A four-state model of the π population of C2 in 3,4-dimethylenepyrrole, bounded by hand

3,4-Dimethylenepyrrole, C₆H₇N, is the planar ring NH–CH–C(CH₂)–C(CH₂)–CH, numbered 1 to 5 in that order, with C6 on C3 and C7 on C4. The ring atoms lie on a circle in the yz plane, with z pointing from its centre to N1 and numbers increasing from +z towards +y, and outside bonds are radial (120° angles within substituents). Its bonds, and their symmetric copies, are N1–C2 = 1.35, C2–C3 = 1.44, C3–C4 = 1.51, C3–C6 = 1.36, N–H = 1.01 and C–H = 1.09 Å. Take the Coulomb Hamiltonian Ĥ of 8 π electrons (42 more are frozen) in 7 orbitals: π₁² π₂² π₃² π₄² of Hartree–Fock (RHF) in cc-pVDZ, and the 3 virtual π combinations closest to the STO-3G space. A is the π population of C2, the number of electrons in its atomic orbital, averaged over its C₂v images. Atomic orbitals are the valence STO-3G functions, projected on the active orbitals and Löwdin-orthogonalized.

Keep only the RHF determinant Φ and the normalized parts π₄² → π₅² of ĤΦ, π₁ → π₆ of AΦ and π₃ π₄ → π₅ π₆ of ĤΦ. In that order, rounding defines a finite model. With rows separated by semicolons, the energy above Φ's, in 0.01 Eh, is
H = [0, 7, 0, 9; 7, 32, 0, −10; 0, 0, 67, −5; 9, −10, −5, 75],
and A = 1.2608 + 0.01B, with
B = [0, 0, 27, 0; 0, −35, 0, 0; 27, 0, 3, 0; 0, 0, 0, −13].
Enclose ⟨B⟩ in the lowest eigenvector ψ of H, whose eigenvalue is E₀. Bounds are rounded outwards.

The bounds on s² and 2sΔ, and the second proof's energy U, are rounded up before they are used. Widths and the percentage come from the printed numbers.

Without its first row and column, H has Gershgorin discs that start at 32 − 10 = 22, 67 − 5 = 62 and 75 − 10 − 5 = 60. By interlacing, its second eigenvalue is at least β = 22. The discs of B give −35 ≤ B ≤ 30. A trial vector with mean energy U and variance σ² is within an angle of ψ whose sine s obeys s² ≤ σ²/(σ² + (β − U)²). If B has mean b and variance Δ² in it, splitting ψ along and across it gives b − 2sΔ − s²(b + 35) ≤ ⟨B⟩ ≤ b + 2sΔ + s²(30 − b).

Φ itself has U = b = 0, σ² = 7² + 9² = 130 and Δ² = 27² = 729. So s² ≤ 130/(130 + 22²) ≈ 0.212, 2sΔ ≤ 24.9, and ⟨B⟩ lies in [−33, 32].

First-order perturbation theory gives (1, −7/32, 0/67, −9/75), and 20 times that rounds to v = (20, −4, 0, −2). Then v·v = 420, Hv = (−46, 32, 10, 70) and Bv = (0, 140, 540, 26), so U = −1188/420 ≈ −2.8286, σ² = 8140/420 − U² ≈ 11.380, b = −612/420 ≈ −1.457 and Δ² = 311876/420 − b² ≈ 740.4. So s² ≤ 11.380/(11.380 + 24.829²) ≈ 0.0182, 2sΔ ≤ 7.35, and ⟨B⟩ lies in [−10, 7].

Correcting each entry but the first by its residual over H_ii − U gives (20, −4 − 20.7/34.8, −10/69.8, −2 − 64.3/77.8), and 5 times that rounds to v = (100, −23, −1, −14). Then v·v = 10726, Hv = (−287, 104, 3, 85) and Bv = (−27, 805, 2697, 182), so U = −32285/10726 ≈ −3.009976, σ² = 100419/10726 − U² ≈ 0.30225, b = −26460/10726 ≈ −2.467 and Δ² = 7955687/10726 − b² ≈ 735.6. So s² ≤ 0.30225/(0.30225 + 25.01²) ≈ 0.000483, 2sΔ ≤ 1.20, and ⟨B⟩ lies in [−3.7, −1.2].

A second proof needs no gap. If H + λB − L is positive, its mean in ψ gives λ⟨B⟩ ≥ L − E₀ ≥ L − U, with U = −3.0099 from the last v. Each L is just under the lowest eigenvalue of H + λB, found numerically, at the best of 12 round λ of each sign. For λ = 0.02 and L = −3.075 that matrix is [3.075, 7, 0.54, 9; 7, 34.375, 0, −10; 0.54, 0, 70.135, −5; 9, −10, −5, 77.815]. Eliminating from the last row up, exactly but shown rounded, leaves [2.03407, 8.15659, 1.11829; 8.15659, 33.0899, −0.64255; 1.11829, −0.64255, 69.81373], then [2.01616, 8.16688; 8.16688, 33.08399], and finally 2.01616 − 8.16688²/33.08399 ≈ 0.0001. All pivots are positive, so ⟨B⟩ ≥ (−3.075 + 3.0099)/0.02 = −3.255.

For λ = −0.02 and L = −2.9677 that matrix is [2.9677, 7, −0.54, 9; 7, 35.6677, 0, −10; −0.54, 0, 69.9077, −5; 9, −10, −5, 78.2277]. Eliminating from the last row up, exactly but shown rounded, leaves [1.93226, 8.15049, 0.03524; 8.15049, 34.38938, −0.63916; 0.03524, −0.63916, 69.58812], then [1.93224, 8.15081; 8.15081, 34.38351], and finally 1.93224 − 8.15081²/34.38351 ≈ 5×10⁻⁵. All pivots are positive, so ⟨B⟩ ≤ (−2.9677 + 3.0099)/(−0.02) = −2.11.

The second proof's interval is 2.2 times narrower than the first proof's best. Together they put ⟨B⟩ in [−3.255, −2.11], and this model's ⟨A⟩ in [1.22825, 1.2397]. Diagonalization (uncertified) gives E₀ = −3.0166, a second eigenvalue of 32.1 against β = 22, and ⟨B⟩ = −2.681, of whose size the width is 43%. With all ¹A₁ states of these orbitals, ⟨A⟩ would be 1.236; the bounds cover neither the truncation nor the rounding.